Pairing of 37 active protons in the orbits above ²⁰⁸Pb: quasi-spin bounds

Above a frozen core, the model keeps six levels (h9/2, f7/2, i13/2, f5/2, p3/2, p1/2) at ε = 0, 0.9, 1.6, 2.8, 3.1, 3.6 MeV, with room for 5, 4, 7, 3, 2, 1 time-reversed pairs. Of the 37 protons, one in i13/2 stays unpaired (seniority 1), and its fixed energy 1.6 is left out. With p_j pairs in level j, and S₊ = Σ S_j₊ creating a pair in any state,
H = 1.8 p₂ + 3.2 p₃ + 5.6 p₄ + 6.2 p₅ + 7.2 p₆ − G S₊S₋, G = 0.4 MeV.
Bound the lowest energy E in this sector.

Bounds are rounded outwards (lower ones down, upper ones up), and the terms that go into them to the safe side. Gaps come from the printed numbers, unless stated otherwise.

Blocking leaves Ω = 5, 4, 6, 3, 2, 1 places for 18 pairs. The levels are quasi-spins 5/2, 2, 3, 3/2, 1, 1/2, with S_j₊S_j₋ = p_j(Ω_j − p_j + 1). The Fermi sea p = (5, 4, 6, 3, 0, 0) gives E ≤ 43.2 − 0.4·(5·1 + 4·1 + 6·1 + 3·1) = 36. The total quasi-spin is ≤ 21/2, so its Casimir gives S₊S₋ ≤ 18·4 = 72 and E ≥ 43.2 − 0.4·72 = 14.4. The state φ that attains 72 fills each level to 6/7, and has energy (6/7)·62.8 − 28.8 ≤ 25.03.

Schur complement. The state φ draws 18 of 21 places without replacement, so its energy variance is (18·3/20)·[297.2/21 − (62.8/21)²] ≤ 14.066. Orthogonal to φ the quasi-spin is ≤ 19/2, so S₊S₋ ≤ 17·3 and H ≥ 43.2 − 0.4·51 = 22.8. With φ's energy rounded down, the lower root of (25.028 − E)(22.8 − E) = 14.066 gives E ≥ 20.00.

Hole pairs as bosons. The full levels have Σ 2ε_jΩ_j = 62.8, and S₊S₋ = S₋S₊ + 15. Since Ω_j − p_j ≥ S_j₋S_j₊/Ω_j, Cauchy–Schwarz shows that each of the 3 missing pairs takes away at most z, for any z > 7.2 with G Σ Ω_j/(z − 2ε_j) ≤ 1. At z = 12.039 that sum is 0.4·(5/12.039 + 4/10.239 + 6/8.839 + 3/6.439 + 2/5.839 + 1/4.839) < 1, so E ≥ 62.8 − 6 − 3·12.039 ≥ 20.68.

Two-level pieces. Write H as a sum of five pieces, each with one step of the spectrum and a share of G, so that E is at least the sum of their minima. With q pairs above level k, a piece is tridiagonal in q, for two quasi-spins that Perron–Frobenius makes maximal.
k | piece | quasi-spins | q | lowest ≥
1 | 1.8 q − 0.056 S₊S₋ | 5/2, 8 | 13 to 16 | 19.924
2 | 1.4 q − 0.08 S₊S₋ | 9/2, 6 | 9 to 12 | 7.993
3 | 2.4 q − 0.176 S₊S₋ | 15/2, 3 | 3 to 6 | −1.346
4 | 0.6 q − 0.04 S₊S₋ | 9, 3/2 | 0 to 3 | −1.547
5 | 1 q − 0.048 S₊S₋ | 10, 1/2 | 0 to 1 | −2.832
Piece 1 has diagonal (20.208, 22.4, 24.816, 27.456) and off-diagonal −0.056·(√210, √240, 12). Shifted by −19.924, its pivots are 0.284, 0.157, 0.102, 3.1 > 0.
Piece 2 has diagonal (9, 10.32, 11.96, 13.92) and off-diagonal −0.08·(√270, √352, √252). Shifted by −7.993, its pivots are 1.01, 0.611, 0.280, 0.17 > 0.
Piece 5 has diagonal (−2.592, −2.312) and off-diagonal −0.048·(√54). Shifted by 2.832, its pivots are 0.240, 0.0016 > 0.
Summing all five, E ≥ 22.19.

Barta. No off-diagonal element of H is positive, so E is at least the least local energy Hψ/ψ of any ψ > 0. With the amplitude Π x_j^p_j on each placement of the 18 pairs, Hψ/ψ = Σ 2ε_j p_j − G[18 + (Σ p_j/x_j)(Σ (Ω_j − p_j) x_j)]. For x = 1, 0.85, 0.734, 0.535, 0.483, 0.407, the five lowest of the 49 fillings p and the highest are
(5, 4, 6, 0, 2, 1): 46 − 0.4·(18 + 24.4781·1.605) ≥ 23.085
(5, 4, 6, 1, 2, 0): 44.4 − 0.4·(18 + 23.8903·1.477) ≥ 23.085
(5, 4, 6, 2, 1, 0): 43.8 − 0.4·(18 + 23.689·1.425) ≥ 23.097
(2, 4, 6, 3, 2, 1): 62.8 − 0.4·(18 + 27.0856·3) ≥ 23.097
(5, 4, 6, 3, 0, 0): 43.2 − 0.4·(18 + 23.4878·1.373) ≥ 23.100
(3, 4, 6, 3, 2, 0): 55.6 − 0.4·(18 + 25.6286·2.407) ≥ 23.724
So E ≥ 23.085.

The projected BCS state (S₁₊ + 0.84 S₂₊ + 0.72 S₃₊ + 0.52 S₄₊ + 0.48 S₅₊ + 0.41 S₆₊)¹⁸|blocked⟩/18! has a squared norm of about 0.0127, the t¹⁸ coefficient of (1 + t)⁵ (1 + 0.7056 t)⁴ (1 + 0.5184 t)⁶ (1 + 0.2704 t)³ (1 + 0.2304 t)² (1 + 0.1681 t). It has ⟨p⟩ ≈ 4.66, 3.62, 5.24, 2.33, 1.49, 0.673 and, from unrounded values, Σ 2ε_j⟨p_j⟩ ≤ 50.36486 and ⟨S₊S₋⟩ ≥ 67.65288, so E ≤ 50.36486 − 0.4·67.65288 ≤ 23.3038. Barta's least and greatest local energies Hψ/ψ for a converged ψ > 0 (49 components, 20 ms) give 23.3025 ≤ E ≤ 23.3026, with ⟨p⟩ ≈ 4.66, 3.62, 5.24, 2.33, 1.48, 0.668. That upper bound is a gain of 12.6974 MeV on the sea, of which this projected state misses 0.0095%.

The column G = 0.4 gives the gap from each lower bound above to 23.3026, as a share of that gain. The other two use their own gains, and retuned, unrounded bounds.
method | G = 0.1 | G = 0.4 | G = 1.6 | time
Casimir | 720% | 70% | 13% | <1 ms
Schur | 616% | 26% | 0.23% | <1 ms
bosons | 239% | 21% | 9.2% | 0.2 s
two-level pieces | 130% | 8.8% | 0.39% | 90 ms
Barta | 45% | 1.7% | 0.063% | 40 ms